The transverse-field Ising model on a closed ladder of 3 rungs with crossed diagonals, at Γ = 3

With Pauli matrices on 6 sites, H = C − Γ Σ Xᵢ and C = Σ J ZᵢZⱼ over 15 bonds:
J = −1 on 1–2, 1–3, 1–4, 1–5, 1–6, 2–3, 2–4, 2–5, 2–6, 3–4, 3–5, 3–6, 4–5, 4–6, 5–6
Bound the lowest energy E₀.

Bounds are rounded outwards (lower ones down, upper ones up), and the values g(b) are rounded down before they are summed. Errors come from the printed bounds.

C is least, −15, in 2 configurations, such as all up. So −15 − 6×3 = −33 ≤ E₀ ≤ −18, the energy with every X = 1. Give each site half of its bonds' energy, of size at most ½Σ|J|. Xᵢ anticommutes with that, so E₀ ≥ −6×√(3² + 2.5²) ≥ −23.431.

No off-diagonal element is positive, so E₀ ≥ min Hψ/ψ over configurations, for any ψ > 0 (Barta). Take ψ = r^(C/2) with r = 0.815. If flipping site i raises C by 2bᵢ, then Hψ/ψ = Σ g(bᵢ) with g(b) = −b/2 − 3×0.815ᵇ, which is at least −3.579 at b = 5, −3.125 at 3, −2.945 at 1, −3.181 at −1, −4.042 at −3, −5.844 at −5. The worst configuration at each value of C:
C | configurations | down spins of the worst | Hψ/ψ
−15 | 2 | {} | 6g(5) ≥ −21.474
−5 | 12 | {1} | 5g(3) + g(−5) ≥ −21.469
1 | 30 | {1,2} | 4g(1) + 2g(−3) ≥ −19.864
3 | 20 | {1,2,3} | 6g(−1) ≥ −19.086
So Barta's bound is E₀ ≥ −21.474.

The eigenvector certifies −20.97627 ≤ E₀ ≤ −20.97626. It has mean X ≈ 0.71, and weight ≈ 0.47 on the 2 minima of C. Optimized Barta and Rayleigh bounds, with sizes counted after symmetry, and errors from that upper end relative to the 2.97626 that it gains below −18:
  log ψ ∝ C (1 parameter): −21.467 (16%) and −20.951 (0.85%)
  + any function of each bᵢ (3 parameters): −20.9763 (<0.01%) and −20.97626 (<0.01%)
Minimizing ⟨H⟩ subject only to ⟨O†O⟩ ≥ 0 needs no enumeration. It gives −21.348 (12%; 4 moments) with O spanned by 1 and single Paulis, −21.348 (12%; 6 moments) with bond ZZ too and −20.9781 (0.062%; 13 moments, 0.1 s) with all bond strings.

The two simple lower bounds at other fields, each retuned:
Γ | anticommutation ≥ | r | Barta ≥ | E₀ ≤
0.25 | −15.08 | 0.48 | −15.04 | −15.03
1 | −16.16 | 0.64 | −15.65 | −15.60
10 | −61.85 | 0.9453 | −60.49 | −60.46